The equation of state of the two-orbital Kanamori model on the honeycomb lattice

Spin-½ electrons move on an infinite two-dimensional lattice with sites A and B in each cell. Each site i also has a second orbital, labelled i′. Each cell's bonds, with the far end's cell offset in brackets, are A–B, B–A(1,0), B–A(0,1). Each site has three bonds.

  H = Σ_bonds [−t T_ij − t′ T_i′j′] + Σ_sites [U d_i + U₂ d_i′ + U′ n_i n_i′ − J_H(2 S_i·S_i′ + (1/2) n_i n_i′ − P_ii′)],

with T_ij = Σ_σ (c†_iσ c_jσ + h.c.), n_i = n_i↑ + n_i↓, d_i = n_i↑ n_i↓, S_i the spin at i and P_ij = c†_i↑ c†_i↓ c_j↓ c_j↑ + h.c. Here t = 1, t′ = 0.5, U = 6, U₂ = 6, U′ = 3 and J_H = 1.5. Let e(n) be the ground-state energy per site at n electrons per site. What do bounds on it prove about the chemical potential, the charge gap at n = 5/2 and phase separation?

Bounds are rounded outwards (lower ones down, upper ones up), and the lines' intercepts down; a tiny safety margin can shift even round values. Percentages come from the printed numbers.

Lower bounds come from Anderson's argument. In a symmetry-averaged state equivalent terms have equal means, so one cell of H − μ Σ (n_i + n_i′) has the same mean as any cluster operator h with the same total coefficient for each type of term. That mean is at least the lowest level of h over all particle numbers. All sites are equivalent. The coefficients are optimized on the sites A00 B00, and then on A00 B00 A01 A10, there with T_ij and S_i·S_j allowed on further pairs, in 7 s a point. Sites are named by position, so B10 is site B of cell (1,0). Upper bounds are from mean-field states or strips in matrix-product states of bond dimension up to 64. The gap between the two is given relative to the energy that the upper bound gains over uncorrelated sites, filled at random so as to minimize just the on-site terms.

At n = 5/2, with sites numbered from 1 as listed, the coefficients on two sites, at μ = 8.27, round to
  h = −3 T_12 − 1.5 T_1′2′ + 3(P_11′ + P_22′)/2 − 6(S_1·S_1′ + S_2·S_2′)/2 + 12(d_1 + d_2)/2 + 12(d_1′ + d_2′)/2 + 4.5(n_1 n_1′ + n_2 n_2′)/2 − 16.54(n_1 + n_2)/2 − 16.54(n_1′ + n_2′)/2.
With 0, 1, 2, … electrons the lowest levels are about 0.00, −11.27, −20.35, −28.06, −34.099, −34.101, −32.43, −29.39, −24.16. The proved minimum gives e ≥ [−34.1013 + 8.27 × 5]/2 ≥ 3.624.

The table's other lower bounds, including all those on 4 sites, come from separate certificates that are not shown. Unless stated otherwise, what follows uses the better lower bound in each row. Each certificate holds at every density, as a line of slope μ below e(n).
n | lower bound, 2 sites | lower bound, 4 sites | upper bound | uncorrelated sites | gap | the better bound's line
1/2 | −1.501 | −1.276 | −0.815 | 0 | 57% | −0.611 − 1.331n
1 | −1.907 | −1.426 | −0.805 | 0 | 77% | −2.178 + 0.752n
3/2 | −1.626 | −0.699 | −0.061 | 0.750 | 79% | −3.818 + 2.079n
2 | −0.510 | 0.804 | 1.017 | 1.500 | 44% | −10.184 + 5.494n
5/2 | 3.624 | 4.551 | 5.189 | 6.000 | 79% | −16.269 + 8.328n
3 | 8.593 | 9.074 | 9.695 | 10.500 | 77% | −20.473 + 9.849n
7/2 | 14.249 | 14.474 | 14.934 | 15.750 | 56% | −27.274 + 11.928n
Exactly, e(0) = 0 and e(4) = 21.

Since e is convex, its slopes on either side of n lie between those of any chords to a lower and a higher density. The best chords give:
  n = 1/2: μ ≥ (−1.276 − 0)/0.5 ≥ −2.56 and μ ≤ (−0.805 + 1.276)/0.5 ≤ 0.95
  n = 1: μ ≥ (−1.426 + 0.815)/0.5 ≥ −1.23 and μ ≤ (1.017 + 1.426) ≤ 2.45
  n = 3/2: μ ≥ (−0.699 + 0.805)/0.5 ≥ 0.21 and μ ≤ (1.017 + 0.699)/0.5 ≤ 3.44
  n = 2: μ ≥ (0.804 + 0.061)/0.5 ≥ 1.73 and μ ≤ (5.189 − 0.804)/0.5 ≤ 8.77
  n = 5/2: μ ≥ (4.551 − 1.017)/0.5 ≥ 7.06 and μ ≤ (9.695 − 4.551)/0.5 ≤ 10.29
  n = 3: μ ≥ (9.074 − 1.017) ≥ 8.05 and μ ≤ (14.934 − 9.074)/0.5 ≤ 11.72
  n = 7/2: μ ≥ (14.474 − 9.695)/0.5 ≥ 9.55 and μ ≤ (21 − 14.474)/0.5 ≤ 13.06
The charge gap at n = 5/2, the jump of the slope, is at most 10.29 − 7.06 = 3.23. Chords cannot show that it is positive.

If two densities coexist, e is linear between them. That rules out these pairs, and any that enclose them:
  0 and 1: mixed with weights 1/2 and 1/2, they have energy at least −0.713, but e(1/2) ≤ −0.815;
  1/2 and 2: mixed with weights 2/3 and 1/3, they have energy at least −0.583, but e(1) ≤ −0.805;
  3/2 and 5/2: mixed with weights 1/2 and 1/2, they have energy at least 1.926, but e(2) ≤ 1.017;
  2 and 7/2: mixed with weights 1/3 and 2/3, they have energy at least 9.917, but e(3) ≤ 9.695;
  3 and 4: mixed with weights 1/2 and 1/2, they have energy at least 15.037, but e(7/2) ≤ 14.934.

At a given μ the density minimizes e − μn. A line a + sn and a trial value Φ of e − μn then require a + (s − μ)n ≤ Φ.
  At μ = 1.5 the state with n = 3/2 reaches −2.311, so n ≥ (−2.311 + 0.611)/(−1.331 − 1.5) ≥ 0.60 and n ≤ (−2.311 + 10.184)/(5.494 − 1.5) ≤ 1.98.
  At μ = 4 the state with n = 2 reaches −6.983, so n ≥ (−6.983 + 3.818)/(2.079 − 4) ≥ 1.64 and n ≤ (−6.983 + 10.184)/(5.494 − 4) ≤ 2.15.
  At μ = 6.5 the state with n = 2 reaches −11.983, so n ≥ (−11.983 + 3.818)/(2.079 − 6.5) ≥ 1.84 and n ≤ (−11.983 + 16.269)/(8.328 − 6.5) ≤ 2.35.
  At μ = 9.5 the state with n = 3 reaches −18.805, so n ≥ (−18.805 + 16.269)/(8.328 − 9.5) ≥ 2.16 and n ≤ (−18.805 + 27.274)/(11.928 − 9.5) ≤ 3.49.